Building the Kantorovich potential of three electrons on 11 sites of a simple cubic lattice

A finite lattice model has three electrons, at most one per site. The sites are A (2,0,0), B (0,1,0), C (1,1,0), D (2,1,0), E (0,2,0), F (0,0,1), G (1,0,1), H (0,1,1), J (1,1,1), K (0,0,2), L (0,1,2). The Coulomb pair energy 100/r is rounded to w = 100, 71, 58, 50, 45, 41, 35, 33 at squared distances r² = 1, 2, 3, 4, 5, 6, 8, 9. The mean occupations are ρ = A 0.4, B 0.2, C 0.1, D 0.4, E 0.35, F 0.3, G 0.1, H 0.15, J 0.25, K 0.35, L 0.4. A plan is a mixture of configurations (lists of occupied sites) with these means, and V is the least mean repulsion of any plan. No quantum state with these occupations has less.

The pair energies are
   B   C   D   E  F   G   H   J   K   L
A 45  71 100  35 45  71  41  58  35  33
B    100  50 100 71  58 100  71  45  50
C        100  71 58  71  71 100  41  45
D             45 41  58  45  71  33  35
E                45  41  71  58  35  45
F                   100 100  71 100  71
G                        71 100  71  58
H                           100  71 100
J                                58  71
K                                   100

Given any potential u on the sites, call a configuration's repulsion minus its sum of u its net energy. If c is the lowest of the 165 net energies, averaging gives V ≥ c + Σ u_i ρ_i. Start from the Hartree potential Σ_{j≠i} w_ij ρ_j, rounded: u = A 135, B 179, C 206, D 144, E 132, F 176, G 198, H 213, J 191, K 155, L 152. The lowest is CGH, with c = 213 − 206 − 198 − 213 = −404, so V ≥ −404 + 481.55 = 77.55.

If every lowest configuration has at most k electrons in a set S, but ρ(S) > k, raising u on S by δ gains δ(ρ(S) − k), until a fuller configuration ties. Each step scans many sets for an S with a large gain. It lists the configurations that are lowest, then one that ties with them soonest and its present net energy. A site written twice counts double, and is raised by 2δ.
1. S = ADEFJL has ρ = 2.1 but gets none from CGH. CFL has 2 there, at 174 − 206 − 176 − 152 = −360, so δ = 44/2 = 22. Now u = (157, 179, 206, 166, 154, 198, 198, 213, 213, 155, 174), c = −404, V ≥ 123.75.
2. S = ABDEJKL has ρ = 2.35 but gets at most 1 from CFL, CGH, CGL. AFJ has 2 there, at 174 − 157 − 198 − 213 = −394, so δ = 10. Now u = (167, 189, 206, 176, 164, 198, 198, 213, 223, 165, 184), c = −414, V ≥ 137.25.
3. S = ACDEK has ρ = 1.6 but gets 1 from AFJ, BDL, CFL, CGL, DFJ. ACL has 2 there, at 149 − 167 − 206 − 184 = −408, so δ = 6. Now u = (173, 189, 212, 182, 170, 198, 198, 213, 223, 171, 184), c = −420, V ≥ 140.85.
4. S = BCEHJK has ρ = 1.4 but gets 1 from ACL, AFJ, BDL, CFL, CGL, DFJ. DHK has 2 there, at 149 − 182 − 213 − 171 = −417, so δ = 3. Now u = (173, 192, 215, 182, 173, 198, 198, 216, 226, 174, 184), c = −423, V ≥ 142.05.
5. S = ABEFGHKL has ρ = 2.25 but gets at most 2 from ACL, AFJ, BDL, CFL, CGL, DFJ, DHK, EFJ. ABL has 3 there, at 128 − 173 − 192 − 184 = −421, so δ = 2. Now u = (175, 194, 215, 182, 175, 200, 200, 218, 226, 176, 186), c = −427, V ≥ 142.55.
6. S = ADEFGKL has ρ = 2.3 but gets 2 from ABL, ACL, AFJ, BDL, CFL, CGL, DHK, EFJ. DEF has 3 there, at 131 − 182 − 175 − 200 = −426, so δ = 1. Now u = (176, 194, 215, 183, 176, 201, 201, 218, 226, 177, 187), c = −429, V ≥ 142.85.
7. S = ADEGJKL has ρ = 2.25 but gets at most 2 from ABL, ACL, AFJ, BDL, CFL, CGL, DEF, DHK, EFJ. AJK has 3 there, at 151 − 176 − 226 − 177 = −428, so δ = 1. Now u = (177, 194, 215, 184, 177, 201, 202, 218, 227, 178, 188), c = −431, V ≥ 143.1.
8. S = FKL has ρ = 1.05 but gets 1 from ABL, ACL, AFJ, AJK, BDL, CGL, DEF, DHK, EFJ, EJK. CFL has 2 there, at 174 − 215 − 201 − 188 = −430, so δ = 1. Now u = (177, 194, 215, 184, 177, 202, 202, 218, 227, 179, 189), c = −432, V ≥ 143.15.
9. S = ADEGHJL has ρ = 2.05 but gets at most 2 from ABL, ACL, AFJ, AJK, BDL, CFL, CGL, DEF, DHK, EFJ, EJK. AJL has 3 there, at 162 − 177 − 227 − 189 = −431, so δ = 1. Now u = (178, 194, 215, 185, 178, 202, 203, 219, 228, 179, 190), c = −434, V ≥ 143.2.
10. S = FKL has ρ = 1.05 but gets 1 from ABL, ACL, AFJ, AJK, AJL, BDL, CGL, DEF, DHK, EFJ, EJK. CFL has 2 there, at 174 − 215 − 202 − 190 = −433, so δ = 1. Now u = (178, 194, 215, 185, 178, 203, 203, 219, 228, 180, 191), c = −435, V ≥ 143.25.
11. S = AEFGHKL has ρ = 2.05 but gets at most 2 from ABL, ACL, AFJ, AJK, AJL, BDL, CFL, CGL, DEF, DHK, EFJ, EJK. AEF has 3 there, at 125 − 178 − 178 − 203 = −434, so δ = 1. Now u = (179, 194, 215, 185, 179, 204, 204, 220, 228, 181, 192), c = −437, V ≥ 143.3.
12. S = ABDEFFGGHJKKLL has ρ = 4.05 but gets at most 4 from ABL, ACL, AEF, AEL, AFJ, AJK, AJL, CFL, CGL, DEF, DHK, EFJ, EJK. DFL has 5 there, at 147 − 185 − 204 − 192 = −434, so δ = 3. Now u = (182, 197, 215, 188, 182, 210, 210, 223, 231, 187, 198), c = −449, V ≥ 143.45.

The lowest configurations can now be mixed into ρ, and such a plan attains the bound:
probability | configuration | repulsion | sum of u
0.2 | ABL | 45 + 33 + 50 = 128 | 577
0.2 | DEF | 45 + 41 + 45 = 131 | 580
0.15 | DHK | 45 + 33 + 71 = 149 | 598
0.1 | AJK | 58 + 35 + 58 = 151 | 600
0.1 | CGL | 71 + 45 + 58 = 174 | 623
0.1 | EJK | 58 + 35 + 58 = 151 | 600
0.05 | AEF | 35 + 45 + 45 = 125 | 574
0.05 | AJL | 58 + 33 + 71 = 162 | 611
0.05 | DFL | 41 + 35 + 71 = 147 | 596
Hence V = 0.2·128 + 0.2·131 + 0.15·149 + 0.1·151 + 0.1·174 + 0.1·151 + 0.05·125 + 0.05·162 + 0.05·147 = 143.45, which is 97.4 below the mean field, Σ_{i<j} w_ij ρ_i ρ_j ≈ 240.85. Relative to that 97.4, the gap was 68% initially, 2.7% after step 3, 0.62% after step 6, 0.26% after step 9 and 0.15% after step 11.

A state with this density exceeds V by its mean net energy above c. The next configurations are BDL (1 above), DGH (2 above), ACL (3 above), AEK (3 above), DFJ (3 above) and EGL (3 above). So any state with this density, quantum or classical, whose repulsion is at most 143.55 has at least 90% of its probability on the 13 lowest ones.